Casimir bounds for spins 5/2 on a hexagonal prism

All 12 sites have spin s = 5/2. H = Σ J Sᵢ·Sⱼ over 18 bonds:
J = 1 on the path 1–2–…–6, the path 7–8–…–12, 1–6, 1–7, 2–8, 3–9, 4–10, 5–11, 6–12, 7–12
Bound E₀, the lowest of its 2.2×10⁹ energies, by splitting H into solvable pieces.

Bounds, including those in the coupled state's steps, are rounded outwards (lower ones down, upper ones up). Gaps, the slack and its shares come from the printed numbers.

If H is a sum of pieces, E₀ is at least the sum of their lowest eigenvalues. S(A) sums the spins on the sites A, so S(A)² = Σ s(s+1) + 2Σ Sᵢ·Sⱼ. Two such spins of sizes a and b, coupled to c (written a ⊗ b → c), have S(A)·S(B) = [c(c+1) − a(a+1) − b(b+1)]/2. Images are under the 24 symmetries generated by (1 2)(3 6)(4 5)(7 8)(9 12)(10 11), (1 6 5 4 3 2)(7 12 11 10 9 8) and (1 7)(2 8)(3 9)(4 10)(5 11)(6 12).

Minimizing each bond, E₀ ≥ −18×(5/2)×(5/2 + 1) = −157.5. That would need S₁·S(2,6,7) = −3×8.75 = −26.25, below its minimum −21.25.

A star is a site with some of its neighbours. A linear program shares the couplings among stars:
  0.5 S₁·S(2,6,7) ≥ −0.5×(5/2)×(15/2 + 1) = −10.625 [12 images]
Pairs in several pieces get their full J: 2×0.5 = 1 on 1–2, 1–7 (and pairs equivalent by symmetry). So E₀ ≥ −12×10.625 = −127.5. Bicliques such as S(1,8)·S(2,7) gain nothing.

Any state's mean energy bounds E₀ from above. A collinear state with 2, 4, 6, 7, 9, 11 down satisfies every bond and gives −18×6.25 = −112.5. In a coupled state Sᵢ acts as gᵢS(A) (projection theorem), with g = 1 at first. Joining A to B adds the energy K times the product S(A)·S(B), where K = Σ J gᵢgⱼ over the bonds between them:
  Align S(2,6,7) to 15/2: g = 1/3.
  Align S(5,10,12) to 15/2: g = 1/3.
  S₁ with S(2,6,7), 5/2 ⊗ 15/2 → 5: product (30 − 8.75 − 63.75)/2 = −21.25, K = 3×1×(1/3) = 1, energy −21.25; g scales by (8.75 − 21.25)/30 = −5/12 and 17/12.
  S(1,2,6,7) with S₉, 5 ⊗ 5/2 → 15/2: product (63.75 − 30 − 8.75)/2 = 12.5, K = 0, energy 0; g scales by (30 + 12.5)/63.75 = 2/3 and 1/3.
  S(1,2,6,7,9) with S₈, 15/2 ⊗ 5/2 → 5: product (30 − 63.75 − 8.75)/2 = −21.25, K = 2×1×(17/54) + 1×(1/3) = 26/27, energy −1105/54; g scales by (63.75 − 21.25)/30 = 17/12 and −5/12.
  S(5,10,12) with S₁₁, 15/2 ⊗ 5/2 → 5: product (30 − 63.75 − 8.75)/2 = −21.25, K = 3×1×(1/3) = 1, energy −21.25; g scales by (63.75 − 21.25)/30 = 17/12 and −5/12.
  S₃ with S(5,10,11,12), 5/2 ⊗ 5 → 15/2: product (63.75 − 8.75 − 30)/2 = 12.5, K = 0, energy 0; g scales by (8.75 + 12.5)/63.75 = 1/3 and 2/3.
  S(1,2,6,7,8,9) with S₄, 5 ⊗ 5/2 → 15/2: product (63.75 − 30 − 8.75)/2 = 12.5, K = 0, energy 0; g scales by (30 + 12.5)/63.75 = 2/3 and 1/3.
  S(1,2,4,6,7,8,9) with S(3,5,10,11,12), 15/2 ⊗ 15/2 → 0: product (0 − 63.75 − 63.75)/2 = −63.75, K = 1×(289/972)×(1/3) + 1×(1/3)×(1/3) + 3×1×(17/54)×(1/3) + 3×1×(289/972)×(17/54) + 1×(17/54)×(17/54) > 0.90494, energy < −57.689.
So E₀ ≤ −2×21.25 − 1105/54 − 57.689 < −120.65, with S = 0.

method | certified E₀ | relative gap to −124.42
18 bonds | ≥ −157.50 | 27%
+ 48 stars | ≥ −127.50 | 2.5%
+ 6 bicliques | ≥ −127.50 | 2.5%
+ mixtures of S(A)², S(B)², S(A)·S(B) on pairs, ≤ 6 connected sites, stars or bicliques (<0.1 s) | ≥ −127.50 | 2.5%
SDP, ⟨O†O⟩ ≥ 0 for O linear in the spins (7 moments, <0.1 s) | ≥ −157.51 | 27%
SDP, O quadratic (135 moments, 0.2 s) | ≥ −124.61 | 0.15%
collinear | ≤ −112.50 | 9.6%
coupled | ≤ −120.65 | 3.0%
matrix-product state (80 multiplets kept, S = 0, 3 s) | ≤ −124.42 | 0

Uncertified ⟨Sᵢ·Sⱼ⟩, averaged over images, in the matrix-product state (coupled state in brackets): −6.88 (−6.70) on 1–2, −6.97 (−6.70) on 1–7. The last split's slack, −124.42 + 127.5 = 3.08, divides among its pieces by how far their means in that state (from unrounded correlations) exceed their minima:
piece | mean | minimum | share with images
0.5 S₁·S(2,6,7) | −10.369 | −10.625 | 100%